Weighted cluster bounds for the Emery model on the CuO₂ plane

Spin-½ holes move on an infinite two-dimensional lattice with sites A, B and C in each cell. A is copper, and the rest oxygen. Each cell's bonds, with the far end's cell offset in brackets, are of two types:
  α (Cu–O): A–B, A–C, B–A(1,0), C–A(0,1), with t = 1, V = 0.5
  β (O–O): B–C, B–C(1,0), C–B(0,1), B–C(1,−1), with t = 0.5, V = 0
Coordination numbers are 4 for A, and 6 for B and C.

  H = Σ_bonds [−t T_ij + V n_i n_j] + Σ_sites [U d_i + ε n_i],

with T_ij = Σ_σ (c†_iσ c_jσ + h.c.), n_i = n_i↑ + n_i↓ and d_i = n_i↑ n_i↓. Here U = 10, ε = 0 on A; U = 0, ε = 3 on B and C. There are n = 1/3 holes per site, or 1 per cell, and e is the ground-state energy per site. How well do clusters of 2 to 8 sites bound e from below?

Bounds are rounded outwards (lower ones down, upper ones up), and levels are rounded down unless marked “about”. Unless stated otherwise, gaps and percentages come from the printed numbers.

Single bonds. Sharing each site's terms equally among its bonds writes H as a sum of two-site operators h.
  α, 4 per cell (1 = A, 2 = B): h = −T_12 + 0.5 n_1 n_2 + 2.5 d_1 + 0.5 n_2. Its covalent and two ionic singlets form [[1, −√2, −√2], [−√2, 2.5, 0], [−√2, 0, 1]]. With N = 0 to 4 holes the lowest levels are 0, 0.25 − 0.25√17 ≥ −0.7808, −0.7545, 3 − √2 ≥ 1.5857 and 5.5.
  β, 4 per cell (1 = B, 2 = C): h = −0.5 T_12 + 0.5(n_1 + n_2). Its covalent and even ionic singlets form [[1, −1], [−1, 1]]. The levels are 0, 0, 0, 1 and 2.
The minima add, so e ≥ [4 × (−0.7808) + 4 × (0)]/3 ≥ −1.0411.

Upper bounds come from trial states. Uncorrelated sites, filled at random so as to minimize just the on-site terms, have energy 0. A Hartree–Fock state in a doubled cell (local spins up to 0.35, hardly any net spin) gives e ≤ −0.4030. Separate strips holding 13/16 of the bonds, in matrix-product states of bond dimension 50, give e ≤ −0.3580. A gap is the distance from a lower bound to −0.4030, relative to the energy 0.4030 gained over the uncorrelated sites.

Anderson's clusters. Averaging a ground state over the lattice's symmetries keeps its energy and gives equivalent terms equal means. The equivalent sites are B ~ C. So if a cluster operator h has the same total coefficient, for each type of term, as one cell of H − μ Σ n_i, then 3e − μ = ⟨h⟩, which is at least the lowest level λ of h over all sectors of particle number and Sᶻ. Each bound has its own best μ, and a cluster's means refer to a mixture of the lowest states of h with the right density. The table gives the lower bound on e when each total is shared equally, and when the shares are optimized. Sites are named by position, so B10 is site B of cell (1,0).
row | sites | shape | bonds | largest sector | equal weights | optimized | gap | seconds
(a) | A00 B00 C00 | triangle | 2α 1β | 9 | −0.7908 | −0.7908 | 96% | <0.1
(b) | B01 C10 A11 B11 | two triangles | 3α 2β | 36 | −0.7052 | −0.6946 | 72% | <0.1
(c) | B01 C10 A11 B11 C11 | four triangles | 4α 4β | 100 | −0.6493 | −0.6493 | 61% | <0.1
(d) | A01 B01 C10 A11 B11 C11 | four triangles, one dangling site | 5α 4β | 400 | −0.6988 | −0.6450 | 60% | 0.2
(e) | A01 B01 C01 C10 A11 B11 C11 | five triangles | 6α 5β | 1225 | −0.6599 | −0.5863 | 45% | 1
(f) | B00 B01 A10 B10 C10 A11 B11 | four triangles | 6α 4β | 1225 | −0.6980 | −0.5940 | 47% | 0.8
(g) | A00 B00 C00 A01 B01 A10 C10 A11 | four triangles, 4-ring | 8α 4β | 4900 | −0.5111 | −0.5111 | 27% | 2
(h) | B01 B02 C10 A11 B11 C11 A12 B12 | six triangles | 7α 6β | 4900 | −0.6376 | −0.5472 | 36% | 4
With equal weights (d), (e) and (f) each lose to some smaller cluster. At equal size, optimized (g) beats (h) despite having fewer bonds.

Number the sites as listed, from 1. Row (b) has bonds α 13 23 34, β 12 24. Its optimized weights, at μ = −0.57, round to
  h = −2.67(T_13 + T_34)/2 − 1.33 T_23 − 2(T_12 + T_24)/2 + 10 d_3 + 1.33(n_1 n_3 + n_3 n_4)/2 + 0.67 n_2 n_3 + 4.1(n_1 + n_4)/2 + 3.04 n_2 + 0.57 n_3.
With 0, 1, 2, … holes the lowest levels are about 0.00, −1.513, −1.515, 0.91, 3.30, 7.64, 11.94, 18.43, 33.42. The proved minimum gives e ≥ [−1.5154 − 0.57]/3 ≥ −0.6952. A separate certificate, not shown, has less rounded coefficients, and its own minimum over all particle numbers gives −0.6946.

Row (d) has bonds α 12 24 34 45 46, β 23 26 35 56. Its optimized weights, at μ = 0, round to
  h = −2.06 T_12 − 0.51 T_24 − 0.95(T_34 + T_46)/2 − 0.48 T_45 − 0.68(T_23 + T_26)/2 − 1.32(T_35 + T_56)/2 + 3.75 d_1 + 6.25 d_4 − 1.81 n_1 n_2 + 1.85 n_2 n_4 + 1.31(n_3 n_4 + n_4 n_6)/2 + 0.65 n_4 n_5 + 3.49 n_2 + 1.46(n_3 + n_6)/2 + 1.05 n_5 + 0.72 n_1 − 0.72 n_4.
The levels are about 0.00, −1.42, −1.935, −1.892, −1.30, −0.42, 0.42, 2.30, 4.17, 7.05, 9.65, 16.77, 30.00. The proved minimum gives e ≥ −1.9350/3 = −0.6450.

Row (h) has bonds α 14 27 34 45 46 67 78, β 13 16 26 35 56 68. In its certificate, at μ = 0.48, h is the sum over rows of the coefficient times the average of the operators.
operators | equal share | mean at equal shares (uncertified) | optimized coefficient, rounded
T_ij on α bonds, total −4:
  T_14, T_45 | 2/7 | 0.65 | −0.47
  T_27, T_78 | 2/7 | 0.54 | 0.11
  T_34 | 1/7 | 0.64 | −0.74
  T_46 | 1/7 | 0.77 | −1.7
  T_67 | 1/7 | 0.75 | −1.2
T_ij on β bonds, total −2:
  T_13, T_35 | 1/3 | 0.42 | 0.18
  T_16, T_56 | 1/3 | 0.50 | −0.8
  T_26, T_68 | 1/3 | 0.40 | −1.38
d_i on A, total 10:
  d_4 | 1/2 | 0.02 | 7.62
  d_7 | 1/2 | 0.01 | 2.38
n_i n_j on α bonds, total 2:
  n_1 n_4, n_4 n_5 | 2/7 | 0.06 | 1.03
  n_2 n_7, n_7 n_8 | 2/7 | 0.02 | 0.5
  n_3 n_4 | 1/7 | 0.06 | −0.08
  n_4 n_6 | 1/7 | 0.15 | 0.38
  n_6 n_7 | 1/7 | 0.13 | 0.17
n_i on B and C, total 5.04:
  n_1, n_5 | 1/3 | 0.21 | −0.4
  n_2, n_8 | 1/3 | 0.14 | −0.12
  n_3 | 1/6 | 0.21 | 0.42
  n_6 | 1/6 | 0.40 | 5.14
n_i on A, total −0.48:
  n_4 | 1/2 | 0.56 | −0.19
  n_7 | 1/2 | 0.57 | −0.29
The levels are about 0.00, −1.36, −2.121, −2.123, −2.108, −2.096, −2.128, −2.099, −2.109, −1.99, −1.85, −1.31, 0.40, 3.32, 8.54, 16.30, 27.12. The proved minimum gives e ≥ [−2.1281 + 0.48]/3 ≥ −0.5494. A separate certificate with less rounded coefficients gives −0.5472. Equal weights let ⟨n_6⟩ exceed ⟨n_2⟩ by 0.26, and the optimum brings both to about 0.20.

Reweighting (h) gains 0.0904, or 39% of its gap at equal weights. By the unrounded bounds of separate runs, reweighting only n_i n_j gives 45% of that gain, only n_i gives 37%, only T_ij gives 15% and only d_i gives 3%. Reweighting all but n_i n_j gives 98%, all but n_i gives 51%, all but T_ij gives 51% and all but d_i gives 95%.

The gap 0.1442 of (h) splits among the terms of H by the difference of their uncertified means:
term | coefficient per site | mean in the bound | in the best trial state | part of the gap
T_ij on α bonds | −4/3 | 0.5945 | 0.4693 | 0.167
T_ij on β bonds | −2/3 | 0.3527 | 0.1750 | 0.118
d_i on A | 10/3 | 0.0097 | 0.0044 | −0.018
n_i n_j on α bonds | 2/3 | 0.0630 | 0.0536 | −0.006
n_i on B and C | 2 | 0.2031 | 0.1444 | −0.117

Result: −0.5111 ≤ e ≤ −0.4030, a gap of 27%. The lower bound comes from row (g), by a separate certificate that is not shown.